Intermediate Hamiltonians for a Klapisch-type model potential

In the continuum in three dimensions, H = −½∇² + V(r) in atomic units, with V(r) = −(1 + 10e^(−4r) + 10r e^(−2r))/r. Bound the lowest level E with ℓ = 2 and with ℓ = 3, by splitting off a solvable Coulomb Hamiltonian H₀ and projecting the rest on N functions. Errors, in brackets, are relative to the binding energy.

Bounds are rounded outwards (lower ones down, upper ones up), and the Sturmians' κ and Z in the safe direction. Errors come from the printed numbers.

Write H = H₀ + W with W > 0. By Cauchy–Schwarz, W ≥ Σ|i⟩(B⁻¹)ᵢⱼ⟨j| for any N functions, where Bᵢⱼ = ⟨i|1/W|j⟩. Bazley takes H₀'s lowest eigenstates, so the levels are bounded below by those of an N×N matrix, but capped at the first level of H₀ that is left out. Ritz's upper bound uses ⟨i|W|j⟩ in place of B⁻¹. Integrals and eigenvalues are enclosed in interval arithmetic, and errors are measured from the middle of a validated node count's interval. The tables give that matrix's lowest eigenvalue, the cap, and the resulting bounds.

For ℓ = 2, −0.056487 < E < −0.056486, and the next level is between −0.03179 and −0.03178. The base potential −11/r leaves W = 10(1/r − e^(−2r) − e^(−4r)/r). H₀'s levels begin −121/18, −121/32 and −2.42, and its first two reduced radial functions are r³e^(−11r/3) and (1 − 11r/12)r³e^(−11r/4). In the first, ⟨1/W⟩ ≈ 0.1140554, whose inverse 8.76767 replaces ⟨W⟩ ≈ 9.47654. For N = 2, with normalized functions, B ≈ [[0.1140554, −0.02751258], [−0.02751258, 0.2004702]] and B⁻¹ ≈ [[9.06786, 1.24448], [1.24448, 5.15906]].
N | matrix's lowest | cap | lower | Ritz | lower, next level
1 | 2.045 | −121/32 | −3.79 (6610%) | 2.76 (4990%) | −3.79 (11800%)
2 | 0.5265 | −2.42 | −2.42 (4180%) | 0.622 (1200%) | −2.42 (7510%)
3 | 0.1689 | −121/72 | −1.69 (2890%) | 0.205 (463%) | −1.69 (5220%)
4 | 0.03202 | −121/98 | −1.24 (2100%) | 0.046 (181%) | −1.24 (3800%)
6 | −0.04476 | −121/162 | −0.747 (1220%) | −0.0427 (24%) | −0.747 (2250%)
The cap sets the lower bound on E at N = 1, 2, 3, 4 and 6.

Bound Coulomb states are not complete, but the Sturmians Sₙ, which are r³ e^(−κr) times Laguerre polynomials orthonormal in the weight 1/r, are. With a base −Z/r, they make H₀ + ½κ² diagonal, with entries κ(n + 3) − Z for n = 0, 1, …. Projecting W on Sₙ/r then proves E ≥ −½κ² if that diagonal plus B⁻¹ is positive, and no omitted entry is negative. Any Z ≥ 11 keeps W positive, and Z is taken about as large as the omitted entries allow. The Ritz column uses its own κ, at which −½κ² is its result. For N = 1, κ = 2.75 and Z = 11 give the entries −2.75 and 0, and B⁻¹ ≈ 8.26174 lifts the first to 5.5. For N = 2, κ = 2.2 and Z = 11 give the entries −4.4, −2.2 and 0. Then B ≈ [[0.1147346, 0.01016134], [0.01016134, 0.1153623]], and the sum [[4.38429, −0.773738], [−0.773738, 6.53650]] has determinant 28.
N | κ | Z | lower | Sturmian Ritz | time
1 | 2.75 | 11 | −3.79 (6610%) | −0.05618 (0.54%) | 0.1 s
2 | 2.2 | 11 | −2.42 (4180%) | −0.05622 (0.47%) | 0.3 s
3 | 1.84 | 11 | −1.70 (2910%) | −0.05625 (0.42%) | 0.5 s
4 | 1.58 | 11 | −1.25 (2110%) | −0.05629 (0.35%) | 0.6 s
6 | 1.223 | 11 | −0.748 (1220%) | −0.05635 (0.24%) | 1.2 s
From below, these Sturmians don't beat the best result with six bound states.

For ℓ = 3, −0.031255426 < E < −0.031255425, and the next level is between −0.02001 and −0.02000. With the base −11/r, H₀'s levels begin −121/32, −2.42 and −121/72, and its first two reduced radial functions are r⁴e^(−11r/4) and (1 − 11r/20)r⁴e^(−11r/5). In the first, ⟨1/W⟩ ≈ 0.175351, whose inverse 5.70285 replaces ⟨W⟩ ≈ 6.17487. For N = 2, with normalized functions, B ≈ [[0.1753510, −0.04448141], [−0.04448141, 0.2912595]] and B⁻¹ ≈ [[5.93268, 0.906045], [0.906045, 3.57174]].
N | matrix's lowest | cap | lower | Ritz | lower, next level
1 | 1.922 | −2.42 | −2.42 (7640%) | 2.40 (7780%) | −2.42 (12000%)
2 | 0.6168 | −121/72 | −1.69 (5310%) | 0.727 (2430%) | −1.69 (8350%)
3 | 0.2294 | −121/98 | −1.24 (3870%) | 0.269 (961%) | −1.24 (6100%)
4 | 0.0816 | −121/128 | −0.946 (2930%) | 0.097 (410%) | −0.946 (4630%)
6 | −0.00857 | −0.605 | −0.605 (1840%) | −0.0056 (82%) | −0.605 (2920%)
The cap sets the lower bound on E at N = 1, 2, 3, 4 and 6.

With Sturmians, the entries are κ(n + 4) − Z. For N = 1, κ = 2.2 and Z = 11 give the entries −2.2 and 0, and B⁻¹ ≈ 9.28395 lifts the first to 7.1. For N = 2, κ = 1.84 and Z = 11 give the entries −3.64, −1.8 and 0.04. Then B ≈ [[0.1051397, 0.004389557], [0.004389557, 0.1062569]], and the sum [[5.88759, −0.393592], [−0.393592, 7.62741]] has determinant 45.
N | κ | Z | lower | Sturmian Ritz | time
1 | 2.2 | 11 | −2.42 (7640%) | −0.03125512 (0.00098%) | 0.1 s
2 | 1.84 | 11 | −1.70 (5340%) | −0.03125512 (0.00098%) | 0.3 s
3 | 1.58 | 11 | −1.25 (3900%) | −0.03125515 (0.00088%) | 0.5 s
4 | 1.38 | 11 | −0.953 (2950%) | −0.03125515 (0.00088%) | 0.6 s
6 | 1.1 | 11 | −0.605 (1840%) | −0.03125520 (0.00072%) | 1.1 s
From below, these Sturmians don't beat the best result with six bound states.